The vertical singlet–triplet gap of pyrazinium, by partitioning

Pyrazinium, C₄H₅N₂⁺, is the planar ring NH–CH–CH–N–CH–CH, numbered 1 to 6 in that order. The ring atoms lie on a circle in the yz plane, with z pointing from its centre to N1 and numbers increasing from +z towards +y, and outside bonds are radial. Its bonds, and their symmetric copies, are N1–C2 = 1.34, C2–C3 = 1.40, C3–N4 = 1.33, N–H = 1.01 and C–H = 1.09 Å. Ĥ is the Coulomb Hamiltonian of 6 π electrons (36 more are frozen) in 6 orbitals: π₁² π₂² π₃² of Hartree–Fock (RHF) in cc-pVDZ, and the 3 virtual π combinations closest to the STO-3G space. Its rounded integrals define a finite-basis problem, not the continuum one. Energies are in mEh, with totals counted from E(RHF) = −263.053 Eh. The Fock levels are π₁ −824 (48% on N1), π₂ −671 (42% on N4), π₃ −569 (27% each on C2 and C6), π₄ −73 (29% on N4), π₅ −3 (27% each on C3 and C5) and π₆ 200. Percentages are uncertified weights of orbitals on atoms and, below, of vectors in excitations i → a of the RHF determinant (only the largest are listed). The active orbitals are then relaxed to minimize the mean energy of the two states below (CASSCF), and keep their names.

Bound G = E(triplet) − E(singlet) between the lowest states of each spin in these orbitals (labels in C₂v), from growing sets of perturbatively selected configurations. Bounds are rounded outwards. Widths are taken from the printed bounds; other table entries, intermediate steps and diagnostics use unrounded values.

As an exception, the bounds on G come from the printed bounds on the two energies. The Ritz bound U is rounded up.

Each set starts from the heaviest configuration in its spin's lowest state, as found by an untimed diagonalization. The kept configurations give a Ritz bound U, with residual r. Replacing Ĥ's block among the others by anything smaller gives a lower bound, as a small Schur complement. Two choices are a flat floor q, and a scaled diagonal U + κ(D − U), with D each configuration's mean energy. The best q and κ are found from that whole block, and proved by Cholesky factorizations. For small r, the scaled bound is usually about U − e₂/κ, where e₂ = Σr²/(D − U) is the second-order correction.

The singlet (95 ¹A₁ states) starts from RHF's occupations. Its largest second-order terms are 14.9 (π₂ π₃ → π₄ π₅), 11.8 (π₃² → π₅²) and 10.5 (π₂² → π₄²). With a residual norm of 241.35 and q = 231, the flat bound is 116.90 − √(114.10² + 241.35²) ≈ −150.1.
kept | ms | U | ‖r‖ | q | flat bound | e₂ | κ | scaled bound | state that limits κ
1 | 6 | 2.8 | 241 | 231 | −150.1 | 75.9 | 0.35 | −137.1 | 16% π₁ → π₄
4 | 7 | −20.9 | 215 | 241 | −150.5 | 49.3 | 0.39 | −124.2 | 22% π₂² → π₄²
8 | 7 | −40.6 | 185 | 253 | −143.7 | 31.5 | 0.48 | −105.2 | 12% π₁ π₂ → π₄ π₆
15 | 7 | −58.0 | 145 | 259 | −125.0 | 17.2 | 0.52 | −92.4 | 9.0% π₂² π₃² → π₄² π₅²
25 | 7 | −71.9 | 79.5 | 264 | −95.7 | 4.39 | 0.62 | −79.9 | 9.6% π₁ π₂ π₃ → π₄ π₅ π₆
43 | 8 | −75.3 | 53.3 | 297 | −85.5 | 1.74 | 0.68 | −78.2 | 34% π₃ → π₅
With 25 kept, the scaled bound is 2.4 under the uncertified −77.504, and the flat one 18. Plain U − e₂ is no bound: with 1 kept it gives −73.1, above that −77.504.

The triplet (93 ³A₁ states) starts from π₃ → π₅. Left outside is a state that is 80% π₂ → π₄, too low for a useful κ. With a residual norm of 236.35 and q = 118, the flat bound is 146.30 − √(28.30² + 236.35²) ≈ −91.8.
kept | ms | U | ‖r‖ | q | flat bound | e₂ | κ | scaled bound | state that limits κ
1 | 3 | 174.6 | 236 | 118 | −91.8 | – | – | – | 80% π₂ → π₄
4 | 3 | 158.0 | 223 | 125 | −86.5 | – | – | – | 81% π₂ → π₄
7 | 5 | 140.4 | 201 | 136 | −65.4 | – | – | – | 83% π₂ → π₄
17 | 7 | 122.4 | 168 | 148 | −49.1 | 32.6 | 0.14 | 0.2 | 81% π₂ → π₄
27 | 9 | 98.1 | 105 | 175 | −4.4 | 12.1 | 0.36 | 51.2 | 70% π₂ → π₄
42 | 9 | 83.1 | 86.1 | 550 | 60.7 | 6.22 | 0.62 | 69.5 | 13% π₁ π₂ → π₄²
With 27 kept, the scaled bound is 24 under the uncertified 74.959, and the flat one 79. Plain U − e₂ is no bound: with 17 kept it gives 89.8, above that 74.959. Ignoring the signs outside the kept 27, as Gershgorin's discs do, would cut κ from 0.36 to −0.06.

Factorizations show that no other symmetry of either spin in this space falls below its bound. Row by row, with the better lower bound, G lies in [−94.6, 311.7], [−65.6, 282.2], [−24.8, 245.6], [58.2, 214.8], [123.1, 178.0] and [144.8, 161.3]. The last is [3.94, 4.39] eV, with a width of 11% of the uncertified |G| = 152.5 mEh. In this space the singlet is lower, as row 4 is the first to show.